First stop band for sound in a laminate of four layers

Longitudinal waves cross an infinite laminate of period 1, obeying −(p u′)′ = λ w u with λ = (2πν)². Its layers have thicknesses d = 0.2, 0.2, 0.2 and 0.4, moduli p = 2, 5, 2 and 50, and densities w = 1, 12, 1.5 and 12. Bound the frequencies ν₁ and ν₂ at the edges of the first gap.

Bounds are rounded outwards (lower ones down, upper ones up). Percentages come from the printed numbers, and those after “at least” are rounded down.

The edges are the two lowest antiperiodic eigenvalues λⱼ = 1/xⱼ, and by Hadamard's theorem the period's transfer matrix has (2 + tr T)/4 = Π(1 − λxⱼ). A layer with r = d/p, m = wd and φ² = λrm multiplies (u, pu′) by [[cos φ, r sin φ/φ], [−λm sin φ/φ, cos φ]]. The running product T is a power series with exact rational coefficients, shown here cut short and rounded:

through layer | r | m | T₁₁ | T₁₂ | T₂₁ | T₂₂
1 | 0.1 | 0.2 | 1 − 0.01λ + 1.6667×10⁻⁵λ² | 0.1 − 0.00033333λ | −0.2λ + 0.00066667λ² | 1 − 0.01λ + 1.6667×10⁻⁵λ²
2 | 0.04 | 2.4 | 1 − 0.066λ + 0.0010353λ² | 0.14 − 0.0061733λ | −2.6λ + 0.072667λ² | 1 − 0.298λ + 0.0055207λ²
3 | 0.1 | 0.3 | 1 − 0.341λ + 0.0106295λ² | 0.24 − 0.038573λ | −2.9λ + 0.13297λ² | 1 − 0.355λ + 0.012090λ²
4 | 0.008 | 4.8 | 1 − 0.3834λ + 0.018450λ² | 0.248 − 0.046073λ | −7.7λ + 1.8562λ² | 1 − 1.5262λ + 0.21149λ²

The full, unrounded product has
(2 + tr T)/4 ≈ 1 − 0.4774 λ + 0.05748569 λ² − 0.001537426 λ³ + 1.954730×10⁻⁵ λ⁴ − 1.491532×10⁻⁷ λ⁵ + …

The xⱼ are the Green's operator's eigenvalues, all positive, and Newton's identities give its traces sₙ = Σ xⱼⁿ:
s₁ = Σr Σm/4 = 0.248×7.7/4 = 0.4774
s₂ ≈ 0.4774 s₁ − 0.05748569 × 2 ≈ 0.1129394
s₃ ≈ 0.4774 s₂ − 0.05748569 s₁ + 0.001537426 × 3 ≈ 0.03108588
s₄ ≈ 0.4774 s₃ − 0.05748569 s₂ + 0.001537426 s₁ − 1.954730×10⁻⁵ × 4 ≈ 0.009003778
s₅ ≈ 0.4774 s₄ − 0.05748569 s₃ + 0.001537426 s₂ − 1.954730×10⁻⁵ s₁ + 1.491532×10⁻⁷ × 5 ≈ 0.002676460

Since x₁ ≤ s₁, ν₁ ≥ 0.230 (Lyapunov, Krein). The ratio sₙ/sₙ₋₁ bounds x₁ from below, being a weighted mean of the xⱼ. Likewise the roots of (s₃ − xs₂)(s₅ − xs₄) = (s₄ − xs₃)² are Ritz values, and bound x₁ and x₂ from below. From these s₂ to s₅, x² − 0.442883x + 0.0421785 ≈ 0, so x₁ ≥ 0.30425 and x₂ ≥ 0.138. Each leaves less of s₅ for the other: x₁⁵ + x₂⁵ ≤ s₅, with x₂ ≤ x₁, gives x₁ ≤ 0.30471 and x₂ ≤ 0.148. The exact traces confirm all four. Without rounding, in terms of ν = 1/(2π√x), and ending at other traces, against a true gap of about 0.1345117 (uncertified, from the roots of 2 + tr T):

last trace | ν₁ | ν₂ | share of the gap proved
1 | ≥ 0.230 | ≥ 0.325 | none
2 | [0.274, 0.328] | ≥ 0.326 | none
3 | [0.283, 0.304] | ≥ 0.341 | 27.5%
4 | [0.2869, 0.2927] | [0.363, 0.556] | 52.3%
5 | [0.28833, 0.28854] | [0.414, 0.428] | 93.3%
6 | [0.2884005, 0.2884057] | [0.42241, 0.42316] | 99.6%
7 | [0.2884021, 0.2884023] | [0.422882, 0.422930] | 99.98%
8 | [0.2884021, 0.2884022] | [0.4229117, 0.4229150] | 99.998%
9 | [0.2884021, 0.2884022] | [0.4229137, 0.4229140] | 99.9999%

Nine traces take 32 ms and forbid 0.2884022 < ν < 0.4229137, a band 38% as wide as its central frequency. By their upper bounds, the two edges supply at least 63% and 29% of s₁, and 90% and 9.1% of s₃. The travel time is Σ√(rm) ≈ 0.1414 + 0.3098 + 0.1732 + 0.1960, so Bragg's condition gives ν ≈ 0.609, above the gap.